Cutting a C₂₄H₁₆ hydrocarbon with five hexagons into fragments: lower bounds in the Hubbard model

The molecule is C₂₄H₁₆, with the SMILES C=C1C2=CC=CC3=CC=CC(=C32)C2=CC=CC(C3=CC=CC=C3)=C12. Its 24 carbons, numbered in that order, have one π orbital each, and the 28 bonds are 1–2–…–12, 13–14–…–23, 2–24, 3–12, 7–12, 11–13, 13–24, 17–24 and 18–23. The Hamiltonian is H = −t Σ hᵢⱼ + U Σ nᵢ↑nᵢ↓, where hᵢⱼ = Σσ (c†ᵢσ cⱼσ + h.c.) hops along a bond. Here t = 1 and U = 3, so energies are in units of t.

We bound E₀, the lowest energy of this finite lattice model with 24 π electrons, using interacting pieces of at most six atoms.

Bounds are rounded outwards (lower ones down, upper ones up), unless marked “about”. Gaps and percentages come from the printed numbers.

From above, the best determinant found, which breaks spin symmetry with |n↑ − n↓| up to 0.80, gives −16.274 and a matrix-product state of bond dimension 300 gives E₀ ≤ −18.918, with a hopping energy of −29.7. For a lower bound, put xᵢ = nᵢ − 1 and qᵢ = xᵢ²/2. Since Σxᵢ = 0, the on-site terms equal 3Σqᵢ. If H is cut into pieces, E₀ is at least the sum of their lowest eigenvalues, each taken over all electron numbers N and spins S (Anderson's bound).

Start with the stars (an atom and its neighbours). A piece that lies inside a larger one is dropped. Each term is shared equally among those of the 23 pieces that contain it. Like pieces share a row.

piece | how many | N, S | energy ≥
−h₁₂ − (1/2)(h₂₃ + h₂,₂₄) + 3q₁ + q₂ + (3/4)(q₃ + q₂₄) | 1 | 4, 1 | −1.6331
−(1/2)(h₂₃ + h₃₄ + h₃,₁₂) + q₂ + q₄ + (3/4)(q₃ + q₁₂) | 3 | 4, 1 | −1.2426
−(1/2)(h₂,₂₄ + h₁₃,₂₄ + h₁₇,₂₄) + q₂ + (3/4)(q₁₃ + q₁₇ + q₂₄) | 4 | 4, 1 | −1.2667
−(1/2)(h₃₄ + h₄₅) + (3/4)q₃ + q₄ + q₅ | 8 | 3, 1/2 | −0.9389
−(1/2)(h₃,₁₂ + h₇,₁₂ + h₁₁,₁₂) + (3/4)(q₃ + q₇ + q₁₁ + q₁₂) | 1 | 4, 1 | −1.2903
−(1/2)(h₄₅ + h₅₆) + q₄ + q₅ + q₆ | 6 | 3, 1/2 | −0.9101

So E₀ ≥ −1.6331 − 3×1.2426 − 4×1.2667 − 8×0.9389 − 1.2903 − 6×0.9101 = −24.6898. The pieces' ground states disagree: ⟨h₁₀,₁₁⟩ is 1.04 in {10, 11, 12, 13} but 1.37 in {9, 10, 11} (the symmetry-averaged trial state has 1.17), and ⟨q₂₄⟩ is 0.063 in {1, 2, 3, 24} but 0.202 in {2, 13, 17, 24} (the trial state has 0.164). Moving a little of a term to the piece where it contributes the higher energy raises the sum.

The next table tunes the shares, then adds a free-electron piece that spans the whole graph (its minimum is −Σ|one-electron levels|), and then lets overlapping pieces trade terms Sᵢ·Sⱼ, xᵢxⱼ and longer hops that cancel in the sum. A linking piece is a bond that those rings miss, with its neighbours if that makes at most six.

pieces | how many | atoms in each | equal | tuned | free piece | trades | gap/hopping energy | seconds
bonds | 28 | 2 | −40.92 | −40.83 | −29.08 | −29.08 | 34% | 6.3
stars | 23 | 3–4 | −24.69 | −22.22 | −22.22 | −22.03 | 10% | 9.2
connected triples | 41 | 3 | −27.43 | −25.58 | −24.11 | −24.04 | 17% | 17
hexagons with linking pieces | 7 | 4–6 | −22.82 | −22.09 | −21.66 | −21.48 | 8.6% | 21
connected sets of four | 71 | 4 | −27.64 | −21.71 | −21.71 | −21.05 | 7.2% | 120
bonds with all their neighbours | 27 | 4–6 | −24.54 | −21.34 | −21.34 | −20.40 | 5.0% | 92

For the bonds with all their neighbours, the three steps remove 57%, 0% and 17% of the equal shares' gap. The connected sets of four end above the hexagons with linking pieces, although the latter have up to six atoms. Without the free piece, the tuned bonds do worse than simply dropping U, which gives about −33.36.

Here is a whole certificate on the hexagons with linking pieces, with the shares from the column “free piece” rounded. A piece's slack is its mean in the trial state less its bound.

piece | copies | N, S | energy ≥ | slack
−h₁₂ − 0.6(h₂₃ + h₂,₂₄) + 3q₁ + 3.2q₂ − 0.1q₃ + 0.1q₂₄ | 1 | 3, 1/2 or 5, 1/2 | −1.570 | 0.129
−0.1(h₂₃ + h₂,₂₄) − 0.2h₃,₁₂ − 0.3(h₁₁,₁₂ + h₁₃,₂₄) − 0.4h₁₁,₁₃ − 0.2q₂ + 0.6q₃ + 1.6q₁₁ + 1.2q₁₂ + 1.1q₁₃ + 0.9q₂₄ | 1 | 6, 0 | −0.924 | 0.549
−0.8h₃₄ − 0.4h₃,₁₂ − (h₄₅ + h₅₆) − 0.7h₆₇ − 0.3h₇,₁₂ + 2.5q₃ + 3(q₄ + q₅ + q₆) + 1.6q₇ + 1.5q₁₂ | 1 | 6, 0 | −2.856 | 0.434
−0.7(h₇₈ + h₁₀,₁₁) − 0.2(h₇,₁₂ + h₁₁,₁₂) − (h₈₉ + h₉,₁₀) + 1.4(q₇ + q₁₁) + 3(q₈ + q₉ + q₁₀) + 0.3q₁₂ | 1 | 6, 0 | −2.716 | 0.281
−0.7h₁₃,₁₄ − 0.3h₁₃,₂₄ − (h₁₄,₁₅ + h₁₅,₁₆) − 0.4h₁₆,₁₇ + 1.9q₁₃ + 3(q₁₄ + q₁₅) + 2.9q₁₆ − 0.3q₁₇ + 0.8q₂₄ | 1 | 6, 0 | −2.395 | 0.209
−0.6h₁₆,₁₇ − h₁₇,₁₈ − 0.8h₁₇,₂₄ − 0.5(h₁₈,₁₉ + h₁₈,₂₃) + 0.1(q₁₆ + q₁₉ + q₂₃) + 3.3q₁₇ + 2.7q₁₈ + 1.2q₂₄ | 1 | 6, 0 | −2.471 | 0.387
−0.5(h₁₈,₁₉ + h₁₈,₂₃) − (h₁₉,₂₀ + h₂₀,₂₁ + h₂₁,₂₂ + h₂₂,₂₃) + 0.3q₁₈ + 2.9(q₁₉ + q₂₃) + 3(q₂₀ + q₂₁ + q₂₂) | 1 | 6, 0 | −3.714 | 0.102
−0.3(h₂₃ + h₂,₂₄ + h₆₇ + h₇₈ + h₁₀,₁₁ + h₁₃,₁₄) − 0.2(h₃₄ + h₁₇,₂₄) − 0.4(h₃,₁₂ + h₁₃,₂₄) − 0.5(h₇,₁₂ + h₁₁,₁₂) − 0.6h₁₁,₁₃ | 1 | free | −5.101 | 0.738

So E₀ ≥ −1.570 − 0.924 − 2.856 − 2.716 − 2.395 − 2.471 − 3.714 − 5.101 = −21.747. The slacks add up to 2.829, which is this certificate's gap, and 26% of that lies in the free piece. The best entry in the table of all the cuts gives −20.40 ≤ E₀ ≤ −18.918.